Foreseeing from small pieces where a 2-RDM bound needs help: 10 electrons in 8 orbitals of formaldonitrone with its C–H5 bond stretched to 1.95 Å

Formaldonitrone (CH₃NO, SMILES C=[NH+][O-]), with its C–H5 bond stretched from 1.07 to 1.95 Å. It lies in the xy plane. Bond lengths in Å: C–N 1.29; N–O 1.24; C–H4 1.08. We keep 10 electrons in 8 localized RHF/6-31G* orbitals, and freeze the other 14. Filled in the mean field: 1 = σ(C–H4), 2 = σ(C–H5), 3 = πz(C–N), 4 = p(O), 5 = pz(O). Empty: 6 = πz*(C–N–O), 7 = σ*(C–H5), 8 = σ*(C–H4).

H = Σ h_pq E_pq + ½ Σ (pq|rs)(E_pq E_rs − δ_qr E_ps), where E_pq = a_p†a_q + b_p†b_q, and a and b annihilate up and down electrons. Our bounds are for this finite model, defined by these rounded integrals, with h_pq = h_qp, (pq|rs) = (qp|rs) = (rs|pq) and all others zero. Repulsion integrals under 15 were replaced by their mean field. All energies are in millihartree.
h11 = −3793, h22 = −2964, h33 = −3638, h44 = −3819, h55 = −3806, h66 = −3428, h77 = −2814, h88 = −2799, h12 = −71, h14 = −6, h17 = −32, h18 = −332, h24 = 18, h27 = −597, h28 = −34, h35 = −100, h36 = −11, h47 = −73, h48 = −16, h56 = −88, h78 = −35
(11|11) = 710, (11|22) = 341, (11|33) = 376, (11|44) = 218, (11|55) = 236, (11|66) = 392, (11|77) = 361, (11|88) = 648, (22|22) = 483, (22|33) = 311, (22|44) = 172, (22|55) = 188, (22|66) = 313, (22|77) = 487, (22|88) = 331, (33|33) = 517, (33|44) = 301, (33|55) = 325, (33|66) = 488, (33|77) = 327, (33|88) = 365, (44|44) = 746, (44|55) = 631, (44|66) = 358, (44|77) = 183, (44|88) = 215, (55|55) = 654, (55|66) = 384, (55|77) = 198, (55|88) = 231, (66|66) = 495, (66|77) = 331, (66|88) = 376, (77|77) = 526, (77|88) = 350, (88|88) = 650
(12|12) = 20, (13|13) = 20, (16|16) = 30, (17|17) = 22, (18|18) = 151, (27|27) = 168, (28|28) = 18, (35|35) = 23, (36|36) = 141, (45|45) = 33, (56|56) = 88, (68|68) = 17, (78|78) = 18
(11|12) = −19, (11|17) = −22, (11|18) = 26, (11|27) = 123, (11|28) = 37, (11|35) = −41, (11|36) = 101, (11|56) = −69, (22|12) = 29, (22|17) = 27, (22|18) = 62, (22|28) = −16, (22|35) = −30, (22|36) = 63, (22|47) = −19, (22|56) = −55, (33|18) = 72, (33|27) = 101, (33|36) = −49, (33|56) = −67, (33|78) = −28, (44|27) = 38, (44|35) = 37, (44|36) = −62, (44|47) = 44, (44|48) = 16, (44|56) = 140, (55|18) = 20, (55|27) = 46, (55|35) = 37, (55|36) = −60, (55|47) = 34, (55|56) = 138, (66|18) = 78, (66|27) = 105, (66|36) = −35, (66|56) = −39, (66|78) = −22, (77|12) = 25, (77|17) = 23, (77|18) = 76, (77|28) = −18, (77|35) = −31, (77|36) = 66, (77|47) = −20, (77|56) = −57, (88|12) = −22, (88|17) = −21, (88|18) = −15, (88|27) = 119, (88|28) = 35, (88|35) = −37, (88|36) = 89, (88|56) = −63
(12|17) = 20, (12|18) = 24, (13|16) = 24, (13|68) = 16, (16|38) = 15, (16|68) = 20, (18|27) = 41, (18|28) = −21, (18|36) = 33, (18|56) = −24, (18|78) = −16, (27|35) = −15, (27|36) = 35, (27|56) = −25, (27|78) = −17, (35|36) = −53, (36|56) = −15, (47|56) = 15

We want to raise a lower bound on the energy E of the lowest singlet. In a large molecule, trying every condition would be too slow. Can small pieces of it, as in the method of increments, tell us which to add? The variational 2-RDM (two-electron reduced density matrix) lower bound, or bootstrap, is a semidefinite program. Its unknowns are the one- and two-body moments (expectation values), and it minimizes ⟨H⟩ under conditions that the true state meets. The moments that it finds, the minimizer, need not be those of any state. They can be taken real, and averaged over spin rotations and the changes of orbitals' signs that leave H unchanged. We start with the sum rules ⟨N⟩ = 10, ⟨E_pq N⟩ = 10⟨E_pq⟩ and ⟨S²⟩ = 0, and with ⟨O†O⟩ ≥ 0 for every O that removes two electrons (the P condition), adds two (Q) or moves one (G). At each step we try several further conditions, and keep the cheapest that gains at least half as much as the best.

For orbital 1, say, α1 = a1†a1, β1 = b1†b1, α1′ = 1 − α1, n1 = E11, m1 = 2 − n1, S1 is its spin, and z1, s1 and d1 project on zero, single and double occupation. A configuration lists the number of electrons in each orbital. The upper bound comes from a trial state, here the lowest singlet eigenvector, at −20833.155. Its main configurations, with their weights rounded down, are 22222000 86.8%, 20222020 6.3%, 22022200 2.7%, 22220200 0.97%, 22121200 0.82%, 02222002 0.56%. Numbers are computed in floating point unless they are called proved. Proved bounds are rounded outwards. Unproved energies and gains can be off by 1 in their last digit, as we round them so that they add up. Working uses the printed numbers, an expectation value given without working uses the unrounded moments, and a 0 may be a small number rounded.

We group each empty orbital with the filled one with which it has the largest exchange integral (pq|pq), which gives {1,8}, {2,7}, {3,6}, {4} and {5}. A piece is a few of these groups, with the other orbitals frozen at their mean-field occupations. P, Q and G are exact for two electrons or two holes, so the error starts with pairs of groups. We compare them with the lowest singlet of each such piece that has two to four empty orbitals.
piece | filled orbitals | largest integral that excites both | gap
{1,2,7,8} | σ(C–H4) and σ(C–H5) | (18|27) = 41 | 0.745
{1,3,6,8} | σ(C–H4) and πz(C–N) | (18|36) = 33 | 2.200
{2,3,6,7} | σ(C–H5) and πz(C–N) | (27|36) = 35 | 0.366
If these errors simply added, the whole bound's would be 3.311.

Step 1. P, Q and G give −20839.040, which leaves a gap of 5.885. We show a few of the moments, rounded, in units of 10⁻⁴. We mostly pick ones that differ a lot from the trial state's, or that a test below depends on.
moment | meaning | trial state | minimizer
z1 | σ(C–H4) empty | 69 | 101
m1n6 | holes in σ(C–H4) times electrons in πz*(C–N–O) | 51 | 213
n6n7 | electrons in πz*(C–N–O) times electrons in σ*(C–H5) | 212 | 487
S1·S6 | spin correlation of σ(C–H4) and πz*(C–N–O) | 2 | 15
E81² | a pair from σ(C–H4) to σ*(C–H4) | −1599 | −1757
E31E86 | electrons from σ(C–H4) to πz(C–N) and from πz*(C–N–O) to σ*(C–H4) | −227 | −341
E72E63 | electrons from σ(C–H5) to σ*(C–H5) and from πz(C–N) to πz*(C–N–O) | −749 | −1056
Against the trial state, the minimizer changes the terms of H that move no electrons by +10.36. Among the others, it saves most on moving a pair from σ(C–H4) to σ*(C–H4) (−2.39), then two electrons from σ(C–H5) and πz(C–N) to πz*(C–N–O) and σ*(C–H5) (−2.15), then a pair from σ(C–H4) to πz*(C–N–O) (−1.30).
With K = n6 + n7 + n8 electrons excited, ⟨K(K − 1)⟩/⟨K⟩ would be 1 for double excitations alone. It is 1.15 in the trial state and 1.47 in the minimizer, whose excitations come in larger bunches.

To find the numbered tests, we scan thousands of simple inequalities at the minimizer, and pick a few that it breaks, favouring short ones with a large estimated gain.

(1) The spin of πz*(C–N–O) can couple to σ(C–H4) only while that holds one electron, and S1·S6 is −¾ in a singlet and ¼ in a triplet. So S1·S6 ≤ ¼ s1.
⟨¼ s1 − S1·S6⟩ = ¼(18) − 15 = −10.5, which is impossible. The trial state gives 7.9.

Erdahl's T2 condition is ⟨O†O + OO†⟩ ≥ 0 for any sum O of products of a creator followed by two annihilators. The three-body terms cancel.
(2) This tests the amplitude for moving two electrons from σ(C–H4) and πz*(C–N–O) to πz(C–N) and σ*(C–H4) with the T2 operators u = b1†a1a8, v = b3†a1a6 and w = b3†a3a8, writing (u,v) for ⟨u†v + vu†⟩.
(u,u) = ⟨α1β1′α8 + α1′β1α8′⟩ = ⟨α1′ − α1′β1′ − α1′α8 + β1′α8⟩ = 109 − 101 − 106 + 99 = 1
(v,v) = ⟨α1β3′α6 + α1′β3α6′⟩ = ⟨α1′ − α1′β3′ − α1′α6 + β3′α6⟩ = 109 − 35 − 48 + 377 = 403
(w,w) = ⟨α3β3′α8 + α3′β3α8′⟩ = ⟨α3′ − α3′β3′ − α3′α8 + β3′α8⟩ = 392 − 326 − 27 + 28 = 67
(u,v) = ⟨−a8†b3†b1a6⟩ = 84
(u,w) = ⟨−a1†b3†b1a3⟩ = −2
(v,w) = ⟨a3†a8†a6a1⟩ = −87
For O = 5u − v − w, (O,O) = 25(1) + 403 + 67 − 10(84) − 10(−2) + 2(−87) = −499, which is impossible. The trial state gives 205.

T1 is like T2, but for products of three annihilators. Braces limit O to some orbitals. Doublet or quartet limits O to that spin. We can ask that a few orbitals have a positive reduced density matrix, with only the electron numbers and spins that the other orbitals can complete. Its higher moments are new unknowns, shared with any other condition on those orbitals.
A condition's cost is its number of Lagrange multipliers: one for an equation or inequality, and r(r + 1)/2 for each spin block with r rows, which makes 6304 for P, Q and G. Its gain is the rise in the bound when we add it and solve again. Its gain in its piece is defined in the same way, for the piece made of its own orbitals, with the conditions kept so far that lie there.
condition | cost | gain in its piece | gain
T1 on {1,3,6,8} | 220 | 2.184 | 0.405
quartet T2 on {1,2,7,8} | 300 | 0.699 | 0.605
quartet T2 on {1,3,6,8} | 300 | 2.184 | 1.153
quartet T2 on {2,3,6,7} | 300 | 0.204 | 0.015
density matrix of {1,2,7,8} | 902 | 0.745 | 1.520
density matrix of {2,3,6,7} | 902 | 0.366 | 0.091
We keep quartet T2 on {1,3,6,8}, and the gap falls to 4.732.

Step 2.
moment | meaning | trial state | minimizer
m3n6 | holes in πz(C–N) times electrons in πz*(C–N–O) | 1436 | 1499
m5n6 | holes in pz(O) times electrons in πz*(C–N–O) | 672 | 749
n6n7 | electrons in πz*(C–N–O) times electrons in σ*(C–H5) | 212 | 433
n6n8 | electrons in πz*(C–N–O) times electrons in σ*(C–H4) | 44 | 187
E72E63 | electrons from σ(C–H5) to σ*(C–H5) and from πz(C–N) to πz*(C–N–O) | −749 | −1033
⟨K(K − 1)⟩/⟨K⟩ is 1.43, against 1.15 in the trial state.

The negative eigenvalues of the whole T1 matrix, over spin orbitals, add up to −1050 in those units, with most weight on products of the orbitals 128 (8%), 138 (7%), 168 (6%) and 178 (5%). Those of T2 add up to −5822, led by 7†18 (3%), 3†18 (2%), 6†18 (2%) and 2†27 (2%).

(3) X = m3 + m4 + m5 − n6, or 6 less the electrons in πz(C–N), p(O), pz(O) and πz*(C–N–O), takes integer values, so X² ≥ X.
⟨X⟩ = ⟨m3 + m4 + m5 − n6⟩ = 769 + 47 + 412 − 1145 = 83
⟨X²⟩ = ⟨m3 + m4 + m5 + n6 + 2 z3 + 2 z4 + 2 z5 + 2 d6 + 2 m3m4 + 2 m3m5 − 2 m3n6 + 2 m4m5 − 2 m4n6 − 2 m5n6⟩ = 769 + 47 + 412 + 1145 + 2(317) + 2(1) + 2(122) + 2(521) + 2(15) + 2(132) − 2(1499) + 2(26) − 2(43) − 2(749) = 59
⟨½X(X − 1)⟩ = ½(59) − ½(83) = −12, which is impossible. The trial state gives 6.6.

T2′ extends T2 by letting each of its two squares add its own single annihilators, on any of the same orbitals, to O.
condition | cost | gain in its piece | gain
T1 on {1,2,7,8} | 220 | 0.699 | 0.602
quartet T2 on {1,2,7,8} | 300 | 0.699 | 0.440
T1 on {1,3,4,6,8} | 875 | 0.000 | 0.071
density matrix of {1,2,7,8} | 902 | 0.745 | 1.200
density matrix of {1,3,6,8} | 902 | 0.016 | 0.849
density matrix of {2,3,6,7} | 902 | 0.366 | 0.047
quartet T2 on {1,3,4,6,8} | 1275 | 0.000 | 0.034
T2′ on {2,3,6,7} | 2928 | 0.326 | 0.002
We keep T1 on {1,2,7,8}, and the gap falls to 4.130.

Step 3.
moment | meaning | trial state | minimizer
m2n6 | holes in σ(C–H5) times electrons in πz*(C–N–O) | 194 | 403
m3n6 | holes in πz(C–N) times electrons in πz*(C–N–O) | 1436 | 1498
m5n6 | holes in pz(O) times electrons in πz*(C–N–O) | 672 | 744
n6n7 | electrons in πz*(C–N–O) times electrons in σ*(C–H5) | 212 | 495
E72E63 | electrons from σ(C–H5) to σ*(C–H5) and from πz(C–N) to πz*(C–N–O) | −749 | −1019
⟨K(K − 1)⟩/⟨K⟩ is 1.46, against 1.15 in the trial state.

(4) X = α6 + β6 − α3′ − α5′ takes integer values, so X(X − 1) ≥ 0.
⟨½X(X − 1)⟩ = ⟨α3′ + α5′ + α3′α5′ − α3′α6 − α3′β6 − α5′α6 − α5′β6 + α6β6⟩ = 382 + 203 + 6 − 380 − 369 − 203 − 169 + 520 = −10, which is impossible. The trial state gives 2.3.

From here on, if no candidate gains much, we also try T2′ on one or two pieces of three groups, which we pick by an estimate on the whole molecule.
condition | cost | gain in its piece | gain
quartet T2 on {2,3,6,7} | 300 | 0.204 | 0.000
T1 on {1,2,4,7,8} | 875 | 0.023 | 0.167
T1 on {2,3,5,6,7} | 875 | 0.166 | 0.102
density matrix of {1,2,7,8} | 902 | 0.046 | 0.598
T2′ on {1,3,6,8} | 2928 | 0.016 | 0.423
T2′ on {1,3,5,6,8} | 10455 | 0.573 | 1.368
T2′ on {1,2,3,6,7,8} | 30201 | 1.609 | 2.136
We keep T2′ on {1,3,5,6,8}, and the gap falls to 2.762.

Step 4.
moment | meaning | trial state | minimizer
m2n6 | holes in σ(C–H5) times electrons in πz*(C–N–O) | 194 | 538
m3n7 | holes in πz(C–N) times electrons in σ*(C–H5) | 130 | 412
n6n7 | electrons in πz*(C–N–O) times electrons in σ*(C–H5) | 212 | 578
E87 | an electron from σ*(C–H5) to σ*(C–H4) | 127 | 169
E72E63 | electrons from σ(C–H5) to σ*(C–H5) and from πz(C–N) to πz*(C–N–O) | −749 | −1025
Against the trial state, the minimizer changes the terms of H that move no electrons by +6.59. Among the others, it saves most on moving two electrons from σ(C–H5) and πz(C–N) to πz*(C–N–O) and σ*(C–H5) (−1.93), then an electron from σ*(C–H5) to σ*(C–H4) (−1.14), then an electron from pz(O) to πz*(C–N–O) (−1.00).
⟨K(K − 1)⟩/⟨K⟩ is 1.45, against 1.15 in the trial state.

The negative eigenvalues of T1 add up to −502, led by 267 (12%), 138 (12%), 158 (7%) and 128 (5%). Those of T2 add up to −3631, led by 2†27 (3%), 7†27 (2%), 7†18 (2%) and 1†27 (2%).

condition | cost | gain in its piece | gain
T1 on {2,3,6,7} | 220 | 0.204 | 0.000
density matrix of {1,3,6,8} | 902 | 0.016 | 0.055
quartet T2 on {1,2,5,7,8} | 1275 | 0.001 | 0.026
T2′ on {1,2,7,8} | 2928 | 0.046 | 0.279
T2′ on {1,2,4,7,8} | 10455 | 0.073 | 0.545
T2′ on {1,2,3,6,7,8} | 30201 | 1.609 | 1.057
We keep T2′ on {1,2,4,7,8}, and the gap falls to 2.217.

Step 5.
moment | meaning | trial state | minimizer
m2n6 | holes in σ(C–H5) times electrons in πz*(C–N–O) | 194 | 503
m3n7 | holes in πz(C–N) times electrons in σ*(C–H5) | 130 | 385
n6n7 | electrons in πz*(C–N–O) times electrons in σ*(C–H5) | 212 | 541
E87 | an electron from σ*(C–H5) to σ*(C–H4) | 127 | 155
E72E63 | electrons from σ(C–H5) to σ*(C–H5) and from πz(C–N) to πz*(C–N–O) | −749 | −1025
⟨K(K − 1)⟩/⟨K⟩ is 1.40, against 1.15 in the trial state.

condition | cost | gain in its piece | gain
T1 on {1,3,4,6,8} | 875 | 0.000 | 0.000
density matrix of {1,2,7,8} | 902 | 0.046 | 0.184
density matrix of {1,3,6,8} | 902 | 0.016 | 0.035
quartet T2 on {1,3,5,6,8} | 1275 | 0.000 | 0.000
T1 on {1,2,3,6,7,8} | 2695 | 0.908 | 0.129
T2′ on {2,3,6,7} | 2928 | 0.326 | 0.001
T2′ on {2,3,5,6,7} | 10455 | 0.802 | 0.040
T2′ on {1,2,3,6,7,8} | 30201 | 1.609 | 0.549
We keep T2′ on {1,2,3,6,7,8}, and the gap falls to 1.668.

At four of the five steps, a condition with the largest gain in its piece also gained most in the whole. These five additions cost 51631. Leaving out each addition in turn would lose 0.000, 0.009, 0.307, 0.037 and 0.549. So quartet T2 on {1,3,6,8} could now be dropped. For comparison, P, Q and G would leave 2.488 with all of T1 at a cost of 15792, or 0.194 with all of T2′ at a cost of 164856.

For the conditions that we kept, the Lagrange multipliers write H as a constant plus terms with nonnegative expectation values (a sum-of-squares certificate, too long to print). Rounding them and the trial state, checking in exact arithmetic and rounding the result outwards proves −20834.823 ≤ E ≤ −20833.154.
Evaluating the certificate in the trial state shows where the remaining gap is, rounded so as to add up: 0.006 in P, 0.097 in Q, 1.097 in G, 0.011 in T1 on {1,2,7,8}, 0.130 in T2′ on {1,3,5,6,8}, 0.043 in T2′ on {1,2,4,7,8} and 0.284 in T2′ on {1,2,3,6,7,8}. The other condition has under 0.001.